Smearing bounds for an electron gas in two bands

Point charges Z fill space on a rigid background of charge density −3/(4πr_s³), with Coulomb forces, in Hartree units. We bound the ground-state energy per particle, ε, at r_s = 0.2, 1, 6 and 100.

Species | Fixed share | Z | Principal masses | Statistics
A | 0.3 | 1 | 1, 1, 20 | Fermi, eight flavours
B | 0.7 | 1 | 4, 4, 80 | Fermi, four flavours

Bounds are rounded outwards (lower ones down, upper ones up) unless marked ≈, and each species' trial energy is rounded up. Gaps come from the printed numbers.

Following Lieb and Narnhofer, smear each charge over a radius R, with a share Q(y) of it within yR. By Newton's theorem that lowers the repulsion, and with the self-energies Z²α/R added the electrostatic energy is positive. Here α = (1 + ∫₀¹Q²/y² dy)/2. The background costs ZβR²/(2r_s³) more, with β = ∫₀¹y² dQ. The best R = r_s∛(Zα/β) bounds the potential energy by −cZ^(5/3)/r_s, where c = (3/2)∛(α²β).

(a) The density ∝ (1 + y³) has Q = (2/3)y³ + (1/3)y⁶, so Q²/y² = (4/9)y⁴ + (4/9)y⁷ + (1/9)y¹⁰. Then 2α = 1 + 4/45 + 1/18 + 1/99 = 127/110, and β = 2/5 + 1/4 = 13/20. So ∛(α/β) = 0.9612 and c ≤ 0.9009.

(b) The density ∝ y²(1 + 4y)(1 − y³) has Q = (72/107)y⁵ + (240/107)y⁶ − (45/107)y⁸ − (160/107)y⁹, so Q²/y² = (5184/11449)y⁸ + (34560/11449)y⁹ + (57600/11449)y¹⁰ − (6480/11449)y¹¹ − (44640/11449)y¹² − (76800/11449)y¹³ + (2025/11449)y¹⁴ + (14400/11449)y¹⁵ + (25600/11449)y¹⁶. Then 2α = 1 + 576/11449 + 3456/11449 + 57600/125939 − 540/11449 − 44640/148837 − 38400/80143 + 135/11449 + 900/11449 + 25600/194633 = 234812232/194827633, and β = 360/749 + 180/107 − 36/107 − 1440/1177 = 4968/8239. So ∛(α/β) = 0.9998 and c ≤ 0.9042.

(c) The density ∝ y³(1 + 5y) has Q = (7/37)y⁶ + (30/37)y⁷, so Q²/y² = (49/1369)y¹⁰ + (420/1369)y¹¹ + (900/1369)y¹². Then 2α = 1 + 49/15059 + 35/1369 + 900/17797 = 211309/195767, and β = 21/148 + 70/111 = 343/444. So ∛(α/β) = 0.8873 and c ≤ 0.9124.

The uniform ball has α = β = 3/5 and c = 9/10, the best of these. Ideal Fermi seas, with the masses' geometric mean, bound the kinetic energy by (0.3 × 0.072395 + 0.7 × 0.050542)/r_s² ≈ 0.057098/r_s². From above, fermions take the best of a Fermi sea, a polarized one and a polarized determinant of Gaussians on a bcc lattice. The species are either mixed but independent, or apart in neutral domains, and the table has each one's energy per particle.

r_s | 0.2 | 1 | 6 | 100
ε ≥, (a) | −3.078 | −0.8439 | −0.1486 | −0.009004
ε ≥, (b) | −3.094 | −0.8472 | −0.1492 | −0.009037
ε ≥, (c) | −3.135 | −0.8554 | −0.1505 | −0.009119
ε ≥, uniform balls | −3.073 | −0.8430 | −0.1485 | −0.008995
A mixed | 1.001 (sea) | −0.0894 (sea) | −0.0539 (crystal) | −0.005317 (crystal)
B mixed | −0.088 (sea) | −0.3020 (polarized) | −0.0972 (crystal) | −0.007435 (crystal)
ε ≤, mixed | 0.239 | −0.2382 | −0.0842 | −0.006799
A apart | 2.830 (sea) | −0.0802 (sea) | −0.0654 (crystal) | −0.007717 (crystal)
B apart | 0.080 (sea) | −0.3220 (polarized) | −0.1071 (crystal) | −0.008337 (crystal)
ε ≤, apart | 0.905 | −0.2494 | −0.0945 | −0.008151
best gap/(0.9/r_s) | 74% | 66% | 36% | 9.4%